How many s, p, d, f and g electrons does Th⁶⁺ have?

The thorium ion Th⁶⁺ has 84 electrons and a fixed nucleus, with H = Σᵢ(−½∇ᵢ² − 90/rᵢ) + W (continuum, nonrelativistic, atomic units), where W sums 1/rᵢⱼ over 3486 pairs. Let n count the electrons with orbital angular momentum l. Bound ⟨n⟩ in an exact ground state, of energy E.

Bounds are rounded outwards (lower ones down, upper ones up). The gap and percentages come from the printed numbers.

The Hartree–Fock determinant [Xe] 4f¹⁴ 5d¹⁰ 6s² 6p⁴ ³P gives E ≤ −24352. So for any number t, a lower bound L on H + tn gives, in the ground state, t⟨n⟩ ≥ L − E ≥ L + 24352. Smearing the 84 electrons to Gaussians of width s lowers their repulsion, and their difference from a screening charge (charges q shaped like exp(−r²/a²)) has a positive Coulomb energy. Dropping that square gives Onsager's inequality W ≥ Σᵢu(rᵢ) − D, with u(r) = maxₛ[Σq erf(r/√(a² + s²))/r − 1/(√(2π)s)] and D = ΣΣqq′/√(π(a² + a′²)). That leaves independent electrons, whose lowest levels we add up. At t = 0, (q, a) = (3.8, 0.024), (15.1, 0.087), (36.7, 0.27), (27.4, 0.81) gives D ≤ 9194.79 (the unrounded sum of self-energies near 240, 1046, 1990, 370 and cross terms near 717, 581, 145, 2204, 573, 1329). At a few radii, with one term for each Gaussian and the smeared electron's self-energy last, adding the terms as rounded:

r | best s | u(r) | screened charge 90 − ru
0.01 | 0.012 | 153 + 193 + 153 + 38 − 33 = 504 | 85.0
0.03 | 0.017 | 108 + 185 + 152 + 38 − 23 = 460 | 76.2
0.1 | 0.036 | 38.0 + 130.9 + 145.5 + 37.9 − 11.1 = 341.2 | 55.9
0.3 | 0.084 | 12.7 + 50.3 + 106.0 + 36.3 − 4.7 = 200.6 | 29.8
1 | 0.31 | 3.80 + 15.10 + 36.68 + 24.58 − 1.29 = 78.87 | 11.1
3 | 1.2 | 1.27 + 5.03 + 12.23 + 9.10 − 0.33 = 27.30 | 8.1

Lower bounds on the filled levels of −½∇² − 90/r + u are 1s² −3560.76, 2s² −622.02, 2p⁶ −603.27, 3s² −159.50, 3p⁶ −149.95, 3d¹⁰ −131.62, 4s² −42.65, 4p⁶ −38.19, 4d¹⁰ −29.75, 4f¹⁴ −18.07, 5s² −11.77, 5p⁶ −10.02, 5d¹⁰ −6.92, 6s² −4.10, 6p⁴ −3.55, so E ≥ −15560.26 − 9194.79 ≥ −24756. That gap, 404 or 1.7% of the upper bound's size, gets divided by t, so t can't be small, while a large t distorts the atom.

The term tn shifts every level of one l by t, so t > 0 bounds the count from below and t < 0 from above. Each time the screening is refitted and the levels are refilled. An l that the determinant leaves empty is only lowered. The table has the best t tried from a round series, and, if that gives information, a smaller and a larger one.

l | t | L | count
s | 100 | −24057 | ≥ 2.9
s | 200 | −23538 | ≥ 4.0
s | 500 | −22338 | ≥ 4.0
s | −20 | −25165 | ≤ 40.7
s | −50 | −26180 | ≤ 36.6
s | −100 | −28545 | ≤ 42.0
p | 70 | −23650 | ≥ 10.0
p | 150 | −22690 | ≥ 11.0
p | 300 | −21726 | ≥ 8.7
p | −20 | −25488 | ≤ 56.8
p | −50 | −26925 | ≤ 51.5
p | −100 | −30024 | ≤ 56.8
d | 70 | −23703 | ≥ 9.2
d | 150 | −22913 | ≥ 9.5
d | 300 | −22822 | ≥ 5.1
d | −15 | −25328 | ≤ 65.1
d | −30 | −26018 | ≤ 55.6
d | −70 | −28313 | ≤ 56.6
f | 3000 | −24436 | ≥ −0.1 (no information)
f | −20 | −25391 | ≤ 52.0
f | −50 | −26653 | ≤ 46.1
f | −100 | −29391 | ≤ 50.4
g | −15 | −24933 | ≤ 38.8
g | −30 | −25319 | ≤ 32.3
g | −70 | −26977 | ≤ 37.5

With the s levels raised by 200, (q, a) = (3.3, 0.022), (13.7, 0.08), (33.2, 0.25), (32.9, 0.76) gives D ≤ 8890.42 and, per electron, the lower bounds 1s² −3368.87, 2p⁶ −611.45, 2s² −429.92, 3p⁶ −156.07, 3d¹⁰ −138.20, 4p⁶ −41.37, 4d¹⁰ −33.01, 4f¹⁴ −21.53, 5p⁶ −10.69, 5d¹⁰ −7.46, 5f¹² −3.62, so H + tn ≥ −14646.62 − 8890.42 ≥ −23538. Compared with t = 0, the filling has 12 more in 5f, with 2 fewer in 3s, 2 fewer in 4s, 2 fewer in 5s, 2 fewer in 6s and 4 fewer in 6p. Hence the s count is ≥ (−23538 + 24352)/200 ≥ 4.0.

With the p levels lowered by 50, (q, a) = (4.5, 0.026), (18.9, 0.1), (29.7, 0.33), (27.5, 2.1) gives D ≤ 6946.08 and, per electron, the lower bounds 1s² −3600.09, 2p⁶ −693.25, 2s² −662.23, 3p⁶ −238.99, 3s² −198.40, 3d¹⁰ −171.16, 4p⁶ −119.74, 5p⁶ −80.80, 4s² −74.10, 6p⁶ −65.00, 4d¹⁰ −61.74, 7p⁶ −57.48, 8p⁶ −53.86, 9p⁶ −52.26, 10p⁶ −51.51, 4f² −51.40, so H + tn ≥ −19978.78 − 6946.08 ≥ −26925. Compared with t = 0, the filling has 2 more in 6p, 6 more in 7p, 6 more in 8p, 6 more in 9p and 6 more in 10p, with 12 fewer in 4f, 2 fewer in 5s, 10 fewer in 5d and 2 fewer in 6s. Hence the p count is ≤ (−26925 + 24352)/(−50) ≤ 51.5.

With the f levels lowered by 50, (q, a) = (4.8, 0.027), (19.7, 0.11), (29.8, 0.31), (27.3, 1.2) gives D ≤ 7980.56 and, per electron, the lower bounds 1s² −3586.25, 2s² −645.16, 2p⁶ −626.81, 3s² −179.17, 3p⁶ −169.75, 3d¹⁰ −151.93, 4f¹⁴ −84.66, 5f¹⁴ −61.18, 4s² −58.62, 4p⁶ −54.22, 6f¹⁴ −53.94, 7f⁶ −52.07, so H + tn ≥ −18671.72 − 7980.56 ≥ −26653. Compared with t = 0, the filling has 14 more in 5f, 14 more in 6f and 6 more in 7f, with 10 fewer in 4d, 2 fewer in 5s, 6 fewer in 5p, 10 fewer in 5d, 2 fewer in 6s and 4 fewer in 6p. Hence the f count is ≤ (−26653 + 24352)/(−50) ≤ 46.1.

Taking the best rows, and that each count lies between 0 and 84:

l | determinant | certified
s | 2 + 2 + 2 + 2 + 2 + 2 | 4.0 to 36.6
p | 6 + 6 + 6 + 6 + 4 | 11.0 to 51.5
d | 10 + 10 + 10 | 9.5 to 55.6
f | 14 | 0.0 to 46.1
g | 0 | 0.0 to 32.3

The lower bounds account for 24.5 of the 84 electrons, or 29%. The table shows a positive mean count for s, p and d, and leaves that open for f and g.